Boundary terms in a cluster bound for the ionic Hubbard model on the chain at n = 1

Spin-½ electrons move on an infinite one-dimensional lattice with sites A and B in each cell. Each cell's bonds, with the far end's cell offset in brackets, are A–B, B–A(1). Each site has two bonds.

  H = −Σ_bonds t T_ij + Σ_sites [(U/2) q_i² + ε q_i],

with T_ij = Σ_σ (c†_iσ c_jσ + h.c.) and q_i = n_i − 1. Here t = 1 and U = 1; ε = 1 on A; ε = −1 on B. There is n = 1 electron per site, and e is the ground-state energy per site.

Take the cluster A0 B0 A1 B1 A2, with sites numbered 1 to 5 in that order. Sites are named by position, so B1 is site B of cell 1. Which equalities between the means of equivalent operators raise its lower bound on e most, starting from equal weights?

Bounds are rounded outwards (lower ones down, upper ones up). Gaps and percentages come from the printed numbers.

Averaging a ground state over the lattice's symmetries keeps its energy and gives equivalent terms equal means. So if a cluster operator h has the same total coefficient, for each type of term, as one cell of H − μ Σ q_i, then 2e = ⟨h⟩, which is at least the lowest level λ of h over all sectors of particle number and Sᶻ. Each bound has its own best μ, and a cluster's means refer to a mixture of the lowest states of h with the right density. The cluster has the bonds 12 23 34 45. Equal weights give
  h = −0.5(T_12 + T_23 + T_34 + T_45) + (1/6)(q_1² + q_3² + q_5²) + 0.25(q_2² + q_4²) + (1/3)(q_1 + q_3 + q_5) − 0.5(q_2 + q_4) − μ[(1/3)(q_1 + q_3 + q_5) + 0.5(q_2 + q_4)],
and e ≥ −1.3917 at μ ≈ 0.66. The largest sector has 100 states. Some of the means that should agree are (uncertified)
  q_1² 0.587, q_3² 0.551;
  q_1 −0.512, q_3 −0.426;
  T_12 1.341, T_23 1.058.

Upper bounds come from trial states. Uncorrelated sites, filled at random so as to minimize just the on-site terms, have energy −0.5. A Hartree–Fock state with no appreciable local spins and about equal densities on equivalent sites gives e ≤ −1.3393. A matrix-product state of bond dimension 16 gives e ≤ −1.3456. A gap is the distance from a lower bound to −1.3456, relative to the energy −0.5 + 1.3456 = 0.8456 gained over the uncorrelated sites.

If operators F and G are equivalent in the lattice, a multiple of F − G may be added to h, and the best one forces ⟨F⟩ = ⟨G⟩. Below, operators are averaged over the permutations generated by (1 5)(2 4). We write X_ij = Σ_σ (c†_iσ c_jσ + h.c.)(n_i,−σ − ½), Y_ij = Σ_σ (c†_iσ c_jσ + h.c.)(n_i,−σ − n_j,−σ)² and R_kij = c†_k↑ c†_k↓ (c_i↓ c_j↑ + c_j↓ c_i↑) + h.c. For the five types of operator whose means disagree most, among simple ones on up to three orbitals, imposing just the most violated relation gives
  Y_12 − Y_23, with mean 0.357: e ≥ −1.3761;
  T_12 − T_23, with mean 0.283: e ≥ −1.3797;
  X_32 − X_12, with mean 0.136: e ≥ −1.3829;
  q_2 q_3 − q_1 q_2, with mean 0.117: e ≥ −1.3804;
  q_3² T_12 − q_1² T_23, with mean 0.112: e ≥ −1.3898.
Each step below makes such trials and keeps the best, reoptimizing all coefficients. An arrow is a translation, and ~ another symmetry.
step | F | G | their sites | ⟨F⟩, ⟨G⟩ before | both after | lower bound | its rise as a share of the starting gap
1 | Y_12 | Y_23 | A0 B0 ~ B0 A1 | 1.158, 0.801 | 0.944 | −1.3761 | 34%
2 | q_3 | q_1 | A1 → A0 | −0.423, −0.545 | −0.497 | −1.3701 | 13%
3 | q_3² T_12 | q_1² T_23 | A1 A0 B0 ~ A0 B0 A1 | 0.732, 0.691 | 0.716 | −1.3686 | 3.3%
4 | T_12 | T_23 | A0 B0 ~ B0 A1 | 1.177, 1.152 | 1.160 | −1.3668 | 3.9%
5 | q_2 q_3² | q_2 q_1² | B0 A1 ~ B0 A0 | 0.393, 0.373 | 0.390 | −1.3654 | 3.0%
6 | R_312 | R_123 | A1 A0 B0 ~ A0 B0 A1 | 0.041, 0.028 | 0.036 | −1.3653 | 0.2%

Steps 1, 3, 5 and 6 bring in operators that h did not contain. Rounded to three decimals, the final certificate, at μ = 0.332, adds to h
  0.022(Y_12 − Y_23) + 0.538(q_3 − q_1) + 0.116(q_3² T_12 − q_1² T_23) + 0.283(T_12 − T_23) + 0.247(q_2 q_3² − q_2 q_1²) + 0.045(R_312 − R_123).
With 0, 1, 2, … electrons the lowest levels are about 1.66, 0.23, −1.12, −2.01, −2.730, −2.731, −2.730, −2.61, −2.49, −1.32, 0.34. The proved minimum gives e ≥ −2.7306/2 = −1.3653.

Optimizing the weights of H's terms imposes 3 relations and gives −1.3660. Whole families, with S_i the spin at i, P_ij = c†_i↑ c†_i↓ c_j↓ c_j↑ + h.c. and S_ij = ½ c†_i σ c_j + h.c. (σ being the Pauli matrices), add to that:
family | more relations | lower bound | share of that gap closed
+ X_ij | 3 | −1.3652 | 3.9%
+ q_i q_j² | 3 | −1.3653 | 3.4%
+ q_k S_i·S_j | 1 | −1.3655 | 2.5%
+ S_i·S_j | 1 | −1.3655 | 2.5%
+ Y_ij | 1 | −1.3656 | 2.0%
+ q_i q_j | 1 | −1.3657 | 1.5%
+ q_i² q_j² | 1 | −1.3657 | 1.5%
+ q_k² S_i·S_j | 1 | −1.3657 | 1.5%
+ S_k·S_ij | 1 | −1.3658 | 1.0%
+ q_k T_ij | 1 | −1.3659 | 0.5%
+ P_ij | 1 | −1.3659 | 0.5%
+ q_k² T_ij | 1 | −1.3659 | 0.5%
+ R_kij | 1 | −1.3659 | 0.5%
+ the families on up to two orbitals together | 11 | −1.3652 | 3.9%
+ the families on up to three orbitals together | 17 | −1.3652 | 3.9%
The first eight families' largest mismatches at the optimized weights are X_12 −0.299 against X_32 −0.322; q_2 q_3² 0.388 against q_2 q_1² 0.380; q_1 S_2·S_3 0.085 against q_3 S_1·S_2 0.078; S_1·S_2 −0.137 against S_2·S_3 −0.144; Y_23 0.939 against Y_12 0.926; q_2 q_3 −0.404 against q_1 q_2 −0.410; q_2² q_3² 0.432 against q_1² q_2² 0.426; q_3² S_1·S_2 −0.085 against q_1² S_2·S_3 −0.089.
The last row took 0.1 s from a warm start, and the six chosen relations reach 99.6% of its gain over their starting point.

The gap 0.0196 of the best bound splits among the terms of H by the difference of their uncertified means:
term | coefficient per site | mean in the bound | in the best trial state | part of the gap
q_i² on A | 0.25 | 0.59716 | 0.61920 | 0.0055
q_i on A | 0.5 | −0.50283 | −0.53631 | −0.0167
q_i² on B | 0.25 | 0.59792 | 0.61920 | 0.0053
q_i on B | −0.5 | 0.50283 | 0.53631 | −0.0167
T_ij | −1 | 1.16107 | 1.11895 | 0.0421
These approximate parts add up to 0.0195.

Result: −1.3652 ≤ e ≤ −1.3456, a gap of 2.3%. The lower bound comes from adding the family X_ij, by a separate certificate that is not shown.